Grand potential of free fermions on the stacked checkerboard lattice with two types of bond at T = 1

The infinite stacked checkerboard lattice has sites A and B in each cell (r₁,r₂,r₃). With a bare letter meaning cell 0, the bonds of type 1 are the translates of A–A(0,0,1), A–B, A–B(1,0,0), A–B(0,−1,0), A–B(1,−1,0) and B–B(0,0,1); those of type 2 are the translates of A–A(1,0,0) and B–B(0,1,0). Spinless fermions hop with the one-particle matrix h, whose elements are −2 on type 1 and −1 on type 2, at zero chemical potential. With Boltzmann's constant 1, bound W = −T ln 2 − Ω, where Ω is the grand potential per site.

Bounds are rounded outwards (lower ones down, upper ones up), and the gaps between them come from the printed numbers.

Over h's eigenvalues ε, Ω = ⟨ε⟩/2 − T⟨ln 2cosh(ε/2T)⟩. So W is the mean of g(x) = ln cosh((1/2)√x) over the spectrum of x = h². As a sum of T ln(1 + x/ν²) over Matsubara frequencies ν, g has derivatives of alternating sign. The largest absolute row sum of h is 14, so x ≤ 196.

Summing the squares in a row of hᵏ gives the diagonal of h²ᵏ.
h²: 6×2² + 2×1² = 26; h⁴: 26² + 12×8² + 14×4² + 8×2² + 2×1² = 1702; h⁶: 2×132² + 4×130² + 2×67² + 9×48² + 2×32² + 8×28² + 28×24² + 2×16² + 20×12² + 4×10² + 8×8² + 4×6² + 4×4² + 8×2² + 2×1² = 161156.

For k = 0, 1, …, the moments mₖ = ⟨xᵏ⟩ begin 1, 26, 1702, 161156, 18966278, 2549940556, 372518495068, 57433158655304. The means of (196 − x)xᵏ begin 170, 3394, 172436, 12620298, 1167449932, 127269853908.

A Gauss, Radau or Lobatto rule replaces the spectrum by a few weighted nodes with the same moments up to order K, fixing none, one or both ends of x's range as nodes. The others are the roots of a polynomial that is orthogonal under the weight which vanishes at those ends. The rule integrates a Hermite interpolant of g, whose remainder has one sign, so rules with a node at 0 give lower bounds and the others upper bounds.
K = 1: Lobatto gives (85/98) g(0) + (13/98) g(196), so W ≥ 0.836.
   Gauss gives g(26), so W ≤ 1.863.
K = 2: Radau gives (513/851) g(0) + (338/851) g(851/13), so W ≥ 1.331.
   Radau gives 0.9657 g(1697/85) + 0.03428 g(196) ≈ 1.4991 + 0.2162, so W ≤ 1.716.
K = 3: Lobatto gives 0.5265 g(0) + 0.4601 g(50.81) + 0.01339 g(196) ≈ 0 + 1.321 + 0.084, so W ≥ 1.405.
   Gauss, from the roots of 171x² − 19484x + 215542, gives 0.84755301 g(12.415312) + 0.15245 g(101.53) ≈ 0.9304 + 0.6624, so W ≤ 1.593.
K = 4: Radau, from the roots of x² − 169.214x + 4878.67, gives 0.4471 g(0) + 0.4941 g(36.86) + 0.05884 g(132.4) ≈ 0 + 1.1586 + 0.2977, so W ≥ 1.456.
   Radau, from the roots of x² − 87.677x + 736.12, gives 0.7714 g(9.405) + 0.2214 g(78.27) + 0.007216 g(196) ≈ 0.683 + 0.826 + 0.046, so W ≤ 1.555.

Gaps are relative to the last row's midpoint, W ≈ 1.50, and some odd K are skipped.
K | W ≥ | W ≤ | gap/W
5 | 1.473 | 1.528 | 3.7%
6 | 1.487 | 1.517 | 2.0%
7 | 1.492 | 1.510 | 1.2%
8 | 1.4963 | 1.5062 | 0.66%
10 | 1.4995 | 1.5030 | 0.23%
12 | 1.5006 | 1.5019 | 0.087%
14 | 1.50103 | 1.50147 | 0.029%
These rules and 14 exact moments took 0.3 s. The high-temperature series begins with about 3.250 − 8.865 + 55.96 − 499.8 ≈ −449.5, with growing terms. Over a range of T, K = 8 gives:
T | W ≥ | W ≤
4 | 0.710069 | 0.710070
2 | 1.12486 | 1.12512
1 | 1.4963 | 1.5062
1/2 | 1.729 | 1.782
1/4 | 1.850 | 1.949

The derivatives of ½√x tanh(√x/2T) and of √x alternate too. At K = 14, the first gives the energy −1.9631 ≤ ⟨H − μN⟩ ≤ −1.9599 per site, hence for the entropy s = (⟨H − μN⟩ − Ω)/T, 0.2310 ≤ s ≤ 0.2348. The second gives −2.093 ≤ Ω ≤ −2.028 at T = 0.